Glauber dynamics of the three-state Potts model on the honeycomb bilayer

Every site of the honeycomb bilayer (each site has 3 in-plane bonds and 1 interlayer bond) has a colour a, b or c. A configuration's weight has a factor 2/3 per bond with equal colours and 1/2 per a. At rate 1 each site is redrawn given the rest. Bound the generator's least nonzero decay rate Δ, for all large periodic systems whose sides are multiples of 6 cells.

All bounds and ranges are rounded outwards (lower limits down, upper ones up). The percentage width comes from the printed bounds.

Dobrushin's bound. A one-site difference between two coupled copies heals at rate 1. It spreads to a neighbour no faster than its influence, the total variation by which it changes that neighbour's law. So Δ ≥ 1 − Σ influence. Throughout, outside neighbours are treated as independent, even if shared or adjacent, which only adds cases. A site's law, as one neighbour (the partner) changes, with one row for each value of its odds, up to symmetry:
other neighbours | odds a:b:c without the partner | odds if the partner is a, b, c | influence
in-plane bond:
in-plane aa, interlayer a | 4:27:27 | 8:81:81, 4:18:27, 4:27:18 | 9/49
in-plane aa, interlayer b | 2:6:9 | 4:18:27, 2:4:9, 1:3:3 | 6/35
in-plane ab, interlayer c | 1:2:2 | 1:3:3, 3:4:6, 3:6:4 | 2/13
in-plane ab, interlayer b | 3:4:9 | 2:4:9, 9:8:27, 3:4:6 | 87/572
in-plane bb, interlayer c | 9:8:12 | 3:4:6, 27:16:36, 9:8:8 | 46/325
in-plane bb, interlayer b | 27:16:54 | 9:8:27, 81:32:162, 27:16:36 | 549/3476
interlayer bond:
in-plane aaa | 4:27:27 | 8:81:81, 4:18:27, 4:27:18 | 9/49
in-plane aab | 2:6:9 | 4:18:27, 2:4:9, 1:3:3 | 6/35
in-plane abc | 1:2:2 | 1:3:3, 3:4:6, 3:6:4 | 2/13
in-plane abb | 3:4:9 | 2:4:9, 9:8:27, 3:4:6 | 87/572
in-plane bbc | 9:8:12 | 3:4:6, 27:16:36, 9:8:8 | 46/325
in-plane bbb | 27:16:54 | 9:8:27, 81:32:162, 27:16:36 | 549/3476
Here 1 − (3·9/49 + 1·9/49) gives Δ ≥ 13/49.

Pairs. Minus the generator is a sum H of projectors hₓ = 1 − (conditional average over site x), which commute unless adjacent, so H² ≥ H + Σ{h,h′} over bonds. Also {h,h′} ≥ −c(h + h′), with c the two sites' maximal correlation given the rest. The largest distinct values:
bond | their odds without each other | joint weights | c²
in-plane | 4:27:27, 4:27:27 | [[32,324,324], [324,1458,2187], [324,2187,1458]] | 81/2401
interlayer | 4:27:27, 4:27:27 | [[32,324,324], [324,1458,2187], [324,2187,1458]] | 81/2401
So the largest c on each bond equals the largest influence, and this gains nothing on Dobrushin.

The coefficient of h may depend on the other sites, which h leaves alone. An exact check shows {h,h′} + ah + a′h′ ≥ 0 with these a, listed by the site's odds without its partner, for partner a, b, c:
in-plane bond: 4:27:27 → 0.15, 0.19, 0.19; 27:16:54 → 0.17, 0.15, 0.15; 9:8:12 → 0.12, 0.16, 0.15; 9:12:8 → 0.12, 0.15, 0.16; 27:54:16 → 0.17, 0.15, 0.15; 2:6:9 → 0.14, 0.19, 0.17; 2:9:6 → 0.14, 0.17, 0.19; 3:4:9 → 0.12, 0.15, 0.17; 3:9:4 → 0.12, 0.17, 0.15; 1:2:2 → 0.14, 0.16, 0.16
interlayer bond: 4:27:27 → 0.15, 0.19, 0.19; 27:16:54 → 0.17, 0.15, 0.15; 9:8:12 → 0.12, 0.16, 0.15; 9:12:8 → 0.12, 0.15, 0.16; 27:54:16 → 0.17, 0.15, 0.15; 2:6:9 → 0.14, 0.19, 0.17; 2:9:6 → 0.14, 0.17, 0.19; 3:4:9 → 0.12, 0.15, 0.17; 3:9:4 → 0.12, 0.17, 0.15; 1:2:2 → 0.14, 0.16, 0.16
Over its bonds, a site's a add up, for example, to 0.12 + 2·0.16 + 0.17 = 0.61 amid in-plane abb, interlayer c; 0.17 + 0.17 + 0.14 + 0.14 = 0.62 amid in-plane abc, interlayer a; 0.12 + 0.17 + 0.16 + 0.16 = 0.61 amid in-plane abc, interlayer b; 0.12 + 0.17 + 0.16 + 0.16 = 0.61 amid in-plane abc, interlayer c; 0.12 + 2·0.16 + 0.17 = 0.61 amid in-plane acc, interlayer b; 0.15 + 2·0.15 + 0.15 = 0.6 amid in-plane bbc, interlayer c; 2·0.15 + 0.15 + 0.15 = 0.6 amid in-plane bcc, interlayer b; 2·0.16 + 0.15 + 0.16 = 0.63 amid in-plane bcc, interlayer c. The largest possible sum is 0.63, so Δ ≥ 0.37.

Clusters. A semidefinite program shares the products in H² among the bonds and the connected sets of k sites, so that each set's Σb{h,h′} + Σah is ≥ 0 for every boundary. Then Δ ≥ 1 − Σa, summed over the sets that contain a site.
k | shapes | boundary cases | Δ ≥ (each a constant) | Δ ≥ (each a depends on the neighbours) | unknowns in the latter | seconds
2 | 2 | 110 | 0.265 | 0.401 | 60 | 0.2
3 | 2 | 1040 | 0.297 | 0.421 | 245 | 22
Without the positive products of non-neighbours, k = 3 gives 0.418.

Upper bound. Δ ≤ ⟨H²⟩/⟨H⟩ for any test function. Take Σεₓuₓ, with u = 0, 1, −1 on a, b, c and ε alternating in sign. With dₓ = hₓuₓ, the ratio is 1 + 2Σ_bonds Re(ε*ε′)⟨dd′⟩/Σ_sites |ε|²⟨d²⟩. Each average lies between its extremes over all boundary conditions of a surrounding patch:
patch | ⟨d²⟩ | ⟨dd′⟩ in-plane | ⟨dd′⟩ interlayer | Δ ≤
8 sites (0.07 s) | 0.651 to 0.722 | 0.083 to 0.103 | 0.085 to 0.101 | 0.538
10 sites (0.2 s) | 0.663 to 0.72 | 0.085 to 0.102 | 0.0866 to 0.0998 | 0.526
Per cell, the last is 1 + (−12·0.085 − 4·0.0866)/(4·0.72). So 0.421 ≤ Δ ≤ 0.526, a width of 20% of the upper bound.